Necessary and sufficient conditions for the well 1/(1 + r²)^(3/2) to bind in two dimensions

In the continuum in two dimensions, H = −∇² − g v(r) (ħ = 1, mass ½), with v(r) = 1/(1 + r²)^(3/2). For angular momenta m = 1, 2, 3, 4, 5, 6 and 12, bound the coupling at which the first bound state appears.

Bounds and their coefficients are rounded outwards (lower bounds down, sufficient couplings up). The table of lower bounds and the errors come from the printed numbers.

With t = ln r and λ = m, a sector binds exactly when some w(t), which stands for the radial function, has ∫(w′² + λ²w²) dt < g∫q w² dt, where q = r²v. Hölder's inequality and the sharp Sobolev inequality on the line then require g^p I(p) ≥ C(2λ)^(2p−1), with I(p) = ∫q^p dt and C = p^p Γ(p)²/((p − 1)^(p−1) Γ(2p)) (Glaser–Martin–Grosse–Thirring). p = 1 is Bargmann's condition.

I(1) = ∫ r/(1 + r²)^(3/2) dr = 1, so g ≥ 2λ
I(5/4) = ∫ r^(3/2)/(1 + r²)^(15/8) dr ≈ 0.681870, so g ≥ 3.5026λ^(6/5)
I(3/2) = ∫ r²/(1 + r²)^(9/4) dr ≈ 0.479256, so g ≥ 4.1700λ^(4/3)
I(2) = ∫ r³/(1 + r²)³ dr = 1/4 = 0.25, so g ≥ 4.6188λ^(3/2)
I(3) = ∫ r⁵/(1 + r²)^(9/2) dr = 8/105 ≈ 0.0761905, so g ≥ 4.5548λ^(5/3)
I(4) = ∫ r⁷/(1 + r²)⁶ dr = 1/40 = 0.025, so g ≥ 4.3152λ^(7/4)
I(6) = ∫ r¹¹/(1 + r²)⁹ dr = 1/336 ≈ 0.00297619, so g ≥ 3.9338λ^(11/6)
p → ∞ is Hardy's bound. q peaks at r ≈ 1.41, where dq/dr = −r(r² − 2)/(1 + r²)^(5/2) vanishes, and q ≤ 0.38491 gives g ≥ 2.5980λ².

The resulting lower bounds on g are:
m | p = 1 | 5/4 | 3/2 | 2 | 3 | 4 | 6 | ∞
1 | 2.00 | 3.50 | 4.17 | 4.618 | 4.55 | 4.31 | 3.93 | 2.59
2 | 4.00 | 8.04 | 10.5 | 13.0 | 14.46 | 14.514 | 14.01 | 10.3
3 | 6.00 | 13.0 | 18.0 | 23.9 | 28.4 | 29.50 | 29.48 | 23.3
4 | 8.00 | 18.4 | 26.4 | 36.9 | 45.9 | 48.8 | 49.956 | 41.5
5 | 10.0 | 24.1 | 35.6 | 51.6 | 66.5 | 72.1 | 75.20 | 64.9
6 | 12.0 | 30.0 | 45.4 | 67.8 | 90.2 | 99.2 | 105.0 | 93.5
12 | 24.0 | 69.0 | 114 | 191 | 286 | 333 | 374 | 374

Any trial w gives a sufficient coupling, the left side's integral over the right's. Calogero's has a kink at r = R, and the Sobolev optimizers are smooth.
m = 1: min(r/R, R/r) with R = 1.5 gives 2/0.31738, or 6.31. sech(ln(r/1.6)) gives (8/3)/0.568052, or 4.695.
m = 2: min(r/R, R/r)² with R = 1.4 gives 4/0.17983, or 22.3. sech³(2 ln(r/1.5)/3) gives (256/35)/0.500524, or 14.614.
m = 3: min(r/R, R/r)³ with R = 1.4 gives 6/0.12408, or 48.4. sech³(ln(r/1.5)) gives (384/35)/0.368369, or 29.79.
m = 4: min(r/R, R/r)⁴ with R = 1.4 gives 8/0.094350, or 84.8. sech⁵(4 ln(r/1.5)/5) gives (4096/231)/0.354660, or 49.997.
m = 5: min(r/R, R/r)⁵ with R = 1.4 gives 10/0.075993, or 131.6. sech⁵(ln(r/1.5)) gives (5120/231)/0.292765, or 75.71.
m = 6: min(r/R, R/r)⁶ with R = 1.4 gives 12/0.063569, or 189. sech⁸(3 ln(r/1.5)/4) gives (393216/12155)/0.304443, or 106.261.
m = 12: min(r/R, R/r)¹² with R = 1.3 gives 24/0.031845, or 754. sech⁸(3 ln(r/1.4)/2) gives (786432/12155)/0.160206, or 403.9.

A validated node count gives the true thresholds, and relative errors are measured from the middle of its interval. The table has them for the better upper bound and for the best finite p above. Its last columns share out the latter's loss, unless that is negligible, between the two inequalities, in the true state (uncertified).
m | between | upper bound's error | p | its error | Hölder's share | Sobolev's
1 | 4.6689 and 4.6690 | 0.56% | 2 | 1.1% | 67% | 33%
2 | 14.5709 and 14.5710 | 0.30% | 4 | 0.39% | 61% | 39%
3 | 29.676 and 29.677 | 0.38% | 4 | 0.59% | 60% | 40%
4 | 49.9803 and 49.9804 | 0.033% | 6 | 0.049% | 73% | 27%
5 | 75.481 and 75.482 | 0.30% | 6 | 0.37% | 57% | 43%
6 | 106.1804 and 106.1805 | 0.076% | 6 | 1.1% | 55% | 45%
12 | 399.49 and 399.50 | 1.1% | 6 | 6.4% | 54% | 46%